The best order of 5 unequal line charges in a quartic well

5 classical particles move on the x axis: 3 of kind A (charge q = 1, trap energy 0.25x⁴) and 2 of kind B (charge q = 6, trap energy 1.5x⁴). A pair at distance r adds −qq′ ln r. Find the order in the ground state, and enclose its energy E₀.

Bounds, including the cost of other orders, are rounded outwards (lower ones down, upper ones up), and the closest rival's energy down and its slack up. Percentages come from the printed bounds.

In a fixed order each pair energy is convex in x′ − x, so it lies above its tangent at trial positions, a constant force qq′/r. The particles then decouple. With G the net force on one from the others, minimizing qx⁴/4 − Gx gives E ≥ E_trial − Σ [qx⁴/4 − Gx + ¾(G⁴/q)^(1/3)] for that whole order. Take BAAAB at −1.6, −0.5, 0, 0.5, 1.6. For each later particle, a row gives the distance, the pair energy and the force on that particle.
B₁ | 1.1, −0.572, 5.455 | 1.6, −2.82, 3.75 | 2.1, −4.452, 2.857 | 3.2, −41.873, 11.25
A₂ | 0.5, 0.693, 2 | 1, 0, 1 | 2.1, −4.452, 2.857
A₃ | 0.5, 0.693, 2 | 1.6, −2.82, 3.75
A₄ | 1.1, −0.572, 5.455
particle | G | qx³ | slack
B₁ | −23.312 | −24.576 | 0.018
A₂ | −0.402 | −0.125 | 0.037
A₃ | 0 | 0 | 0
A₄ | 0.402 | 0.125 | 0.037
B₅ | 23.312 | 24.576 | 0.018
The rows' pair energies sum to −49.717 − 3.759 − 2.127 − 0.572, and the trap adds 19.692. The minimum for BAAAB is therefore in [−36.60, −36.48].

trial for BAAAB | lower | upper | gap/(Σ_pairs qq′)
equal spacing 0.8 from −1.6, matched to the equilibrium | −48 | −35 | 17%
equilibrium rounded to 0.1 | −36.60 | −36.48 | 0.16%
equilibrium rounded to 0.01 | −36.5158 | −36.5109 | 0.0065%
equilibrium rounded to 0.001 | −36.511277 | −36.511201 | 0.00010%
Here Σ_pairs qq′ = 75.

The closest rival, ABAAB, taken at −2.1, −1.3, −0.1, 0.5, 1.6, has the unbalanced forces −0.745, −0.065, 0.305, −0.195, −1.557, so it can't go below its energy less its slack, −35.363 − 0.304 = −35.667. Certifying all 6 orders (up to reflection) at their equilibria, in interval arithmetic, took under 0.01 s.
rank | order | spacings | E, at least
1 | BAAAB | 1.06, 0.52, 0.52, 1.06 | −36.511215
2 | ABAAB | 0.83, 1.22, 0.56, 1.10 | −35.41
3 | ABABA | 0.83, 1.30, 1.30, 0.83 | −34.21
4 | AABAB | 0.33, 0.84, 1.39, 1.17 | −33.74
5 | AABBA | 0.33, 0.85, 2.26, 0.84 | −32.35
6 | AAABB | 0.31, 0.32, 0.92, 2.16 | −31.74
The first equilibrium's energy is at most −36.511214. So −36.511215 ≤ E₀ ≤ −36.511214, and the ground state is BAAAB. Any inequivalent order costs at least 1.1 more, about 1.5% of Σ_pairs qq′.